Ground-state positivity for the transverse-field Ising model on an open chain of six sites

Each site has a spin ½ with Pauli matrices X, Y, Z, and a string is a product of these. Without a trial state, bound ⟨O⟩ from below in every ground state, for
  (a) H = −4Z₁Z₂ − Z₂Z₃ − 2Z₃Z₄ − Z₄Z₅ − 4Z₅Z₆ − 2X₁ − 5X₂ − 5X₃ − 5X₄ − 5X₅ − 2X₆
    O = Z₁Z₂
  (b) H = −Z₁Z₂ − 3Z₂Z₃ − Z₃Z₄ − 3Z₄Z₅ − Z₅Z₆ − X₁ − 4X₂ − 3X₃ − 3X₄ − 4X₅ − X₆
    O = X₁

Lower bounds are rounded down. Percentages come from the rounded numbers as printed.

(a) No operator A can lower a ground state's energy E₀, so ⟨A†[H, A]⟩ = ⟨A†(H − E₀)A⟩ ≥ 0. Write Re for the Hermitian part. Squares have nonnegative means in any state. A commutator with H has mean 0 in any eigenstate. Take
  A₁ = 6Y₁ − 3iX₁Z₂ + 5iZ₁
    [H, A₁] = 48iX₁Z₂ − 44Y₁ − 24iZ₁ + 30X₁Y₂
    Re(A₁†[H, A₁]) = −528 + 420Z₁Z₂ + 364X₁ + 90X₂ + 150Y₁Y₂
  A₂ = 5 − 4X₁ − 2X₂ − 3iZ₁Y₂
    A₂†A₂ = 54 − 40X₁ − 20X₂ + 16X₁X₂ + 24Y₁Y₂ − 12Z₁Z₂
  i[H, Y₁Z₂]/2 = −4X₁ + 2Z₁Z₂ − 5Y₁Y₂, whose mean is 0
  i[H, Z₁Y₂]/2 = −4X₂ − Z₁X₂Z₃ − 2Y₁Y₂ + 5Z₁Z₂, whose mean is 0
Let W = Re(A₁†[H, A₁]) + 4A₂†A₂ + 49(i[H, Y₁Z₂]/2) + 2(i[H, Z₁Y₂]/2), and compare it with O term by term:
operator | coefficient in W | in 480·O
Z₁Z₂ | 420 + 4·(−12) + 49·2 + 2·5 = 480 | 480
X₁ | 364 + 4·(−40) + 49·(−4) = 8 | 0
X₂ | 90 + 4·(−20) + 2·(−4) = 2 | 0
Y₁Y₂ | 150 + 4·24 + 49·(−5) + 2·(−2) = −3 | 0
X₁X₂ | 4·16 = 64 | 0
Z₁X₂Z₃ | 2·(−1) = −2 | 0
1 | −528 + 4·54 = −312 | 0
So 480·O = W + 312 − 8X₁ − 2X₂ + 3Y₁Y₂ − 64X₁X₂ + 2Z₁X₂Z₃. As ⟨W⟩ ≥ 0 and no string's mean exceeds 1 in size, ⟨O⟩ ≥ (312 − 8 − 2 − 3 − 64 − 2)/480 = 233/480 ≥ 0.4854.

Numerically (uncertified) the mean is 0.500, of which the bound proves 97%.

(b) Take
  A₁ = 4Z₁ − 3iY₁
    [H, A₁] = 6X₁Z₂ + 8iY₁ − 6Z₁
    Re(A₁†[H, A₁]) = −48 + 18Z₁Z₂ + 50X₁
  A₂ = 3Y₁ + 2iZ₁ − 2iX₁Z₂
    A₂†A₂ = 17 − 12X₁ − 12Z₁Z₂
Let W = 2Re(A₁†[H, A₁]) + 3A₂†A₂:
operator | in W | in 64·O
X₁ | 2·50 + 3·(−12) = 64 | 64
Z₁Z₂ | 2·18 + 3·(−12) = 0 | 0
1 | 2·(−48) + 3·17 = −45 | 0
So 64·O = W + 45. As ⟨W⟩ ≥ 0, ⟨O⟩ ≥ 45/64 ≥ 0.7031.

Numerically the mean is 0.968, of which the bound proves 73%.